Free energy of a mixed-spin Heisenberg cluster of six sites

Quantum spins a, b, c, d, f of size 1/2 and e of size 5/2 have H = ΣJ S·S′ = a·e + b·e + c·e + e·f + 3 (a·f + b·c + b·d + c·d). With ħ and Boltzmann's constant 1, bound F = −T ln Z at T = 2.

Bounds are rounded outwards (lower ones down, upper ones up), and the gaps between them come from the printed numbers.

There are 2⁵ × 6 = 192 states. With X = S(S + 1) = 3/4 and 35/4, the means mₙ of Hⁿ over them are m₁ = 0, m₂ = ΣJ²XX′/3 = (4×(3/4)×(35/4) + 4×9×(3/4)²)/3 = 31/2 and, with three triangles, aef, bcd and bce, m₃ = (2/3)ΣΠ(JX) − ΣJ³XX′/6 = (2/3)(2×945/64 + 729/64) − 87/6 = 409/32. Exact integer traces give the next ones as 18003/32, 150335/128, 876281/32, 42835989/512.

Adding angular momenta, e·(a + b + c + f) ≥ −7, 3 a·f ≥ −9/4 and 3 (b·c + b·d + c·d) ≥ −9/4, so H ≥ −23/2. Parallel spins give the ceiling 8.

Z/192 is the mean over the spectrum of φ(x) = exp(−(1/2)x), whose derivatives alternate in sign. A Gauss, Radau or Lobatto rule replaces the spectrum by a few weighted nodes with the same first K moments. It fixes none, one or both of those two ends as nodes, and the others are the roots of an orthogonal polynomial. By Hermite's remainder it overestimates Z if it has a node at −23/2, and otherwise underestimates it.
K = 2: Radau gives (62/591) φ(−23/2) + (529/591) φ(31/23) ≈ 32.96 + 0.46, so F ≥ −17.534.
   Radau gives (128/159) φ(−31/16) + (31/159) φ(8) ≈ 2.121 + 0.004, so F ≤ −12.022.
K = 3: Lobatto gives 0.04098 φ(−23/2) + 0.8112 φ(−715/816) + 0.1478 φ(8) ≈ 12.876 + 1.257 + 0.003, so F ≥ −15.813.
   Gauss, from the roots of 496x² − 409x − 7688, gives 0.5521 φ(−3.546) + 0.4479 φ(4.371) ≈ 3.251 + 0.050, so F ≤ −12.903.
K = 4: Radau, from the roots of 667856x² − 1774648x − 8702115, gives 0.01649 φ(−23/2) + 0.6370 φ(−2.518) + 0.3465 φ(5.175) ≈ 5.181 + 2.243 + 0.026, so F ≥ −14.532.
   Radau, from the roots of 221696x² + 668624x − 1786635, gives 0.356416 φ(−4.72246) + 0.5507 φ(1.707) + 0.09293 φ(8) ≈ 3.779 + 0.235 + 0.002, so F ≤ −13.295.
K = 5: Lobatto, from the roots of x² + 1.64534x − 9.25991, gives 0.0057343 φ(−23/2) + 0.431682 φ(−3.97492) + 0.4795 φ(2.330) + 0.08311 φ(8) ≈ 1.8017 + 3.1500 + 0.1496 + 0.0015, so F ≥ −13.775.
   Gauss, from the roots of x³ − 1.6436x² − 34.941x + 12.694, gives 0.2620 φ(−5.342) + 0.55694 φ(0.35857) + 0.1811 φ(6.627) ≈ 3.787 + 0.466 + 0.007, so F ≤ −13.413.
K = 6: Radau, from the roots of x³ − 3.466x² − 30.10x + 36.44, gives 0.002819 φ(−23/2) + 0.33575 φ(−4.6636) + 0.5154 φ(1.114) + 0.1460 φ(7.016) ≈ 0.886 + 3.457 + 0.295 + 0.004, so F ≥ −13.586.
   Radau, from the roots of x³ + 4.0766x² − 17.689x − 33.405, gives 0.15986 φ(−6.082) + 0.45671 φ(−1.5464) + 0.3123 φ(3.552) + 0.071179 φ(8) ≈ 3.345 + 0.990 + 0.053 + 0.001, so F ≤ −13.473.

Twenty traces took 0.01 s. Gaps are relative to −T ln 192 − F, which is 2.98 at the last row's midpoint, and K = 11 is skipped.
K | F ≥ | F ≤ | gap
6 | −13.586 | −13.473 | 3.8%
7 | −13.513 | −13.487 | 0.87%
8 | −13.4976 | −13.4918 | 0.19%
9 | −13.49320 | −13.49239 | 0.027%
10 | −13.49273 | −13.49256 | 0.0057%
12 | −13.4925902 | −13.4925872 | 0.00010%
For the lower bound at K = 6, the bond-by-bond floor −16 gives −13.762, and the floor −7.62 from a certified diagonalization gives −13.510.

The susceptibility has χT = tr M²e^(−H/T)/Z, with M = ΣSᶻ. The same rules bound that trace, on the spectrum weighted by M², and it is divided by the opposite bound on Z. The mean of M² over all states is ΣX/3 = 25/6, that of M²H is (2/9)ΣJXX′ = 22/3, and higher powers of H give 3773/48, 66919/192, 329485/96, 15785887/768. With K = 12:
T | F ≥ | F ≤ | χT ≥ | χT ≤
8 | −42.985 | −42.984 | 3.368 | 3.369
4 | −22.763 | −22.762 | 2.805 | 2.806
2 | −13.493 | −13.492 | 2.157 | 2.158
1 | −9.741 | −9.738 | 1.588 | 1.596
1/2 | −8.71 | −8.42 | 0.69 | 3.07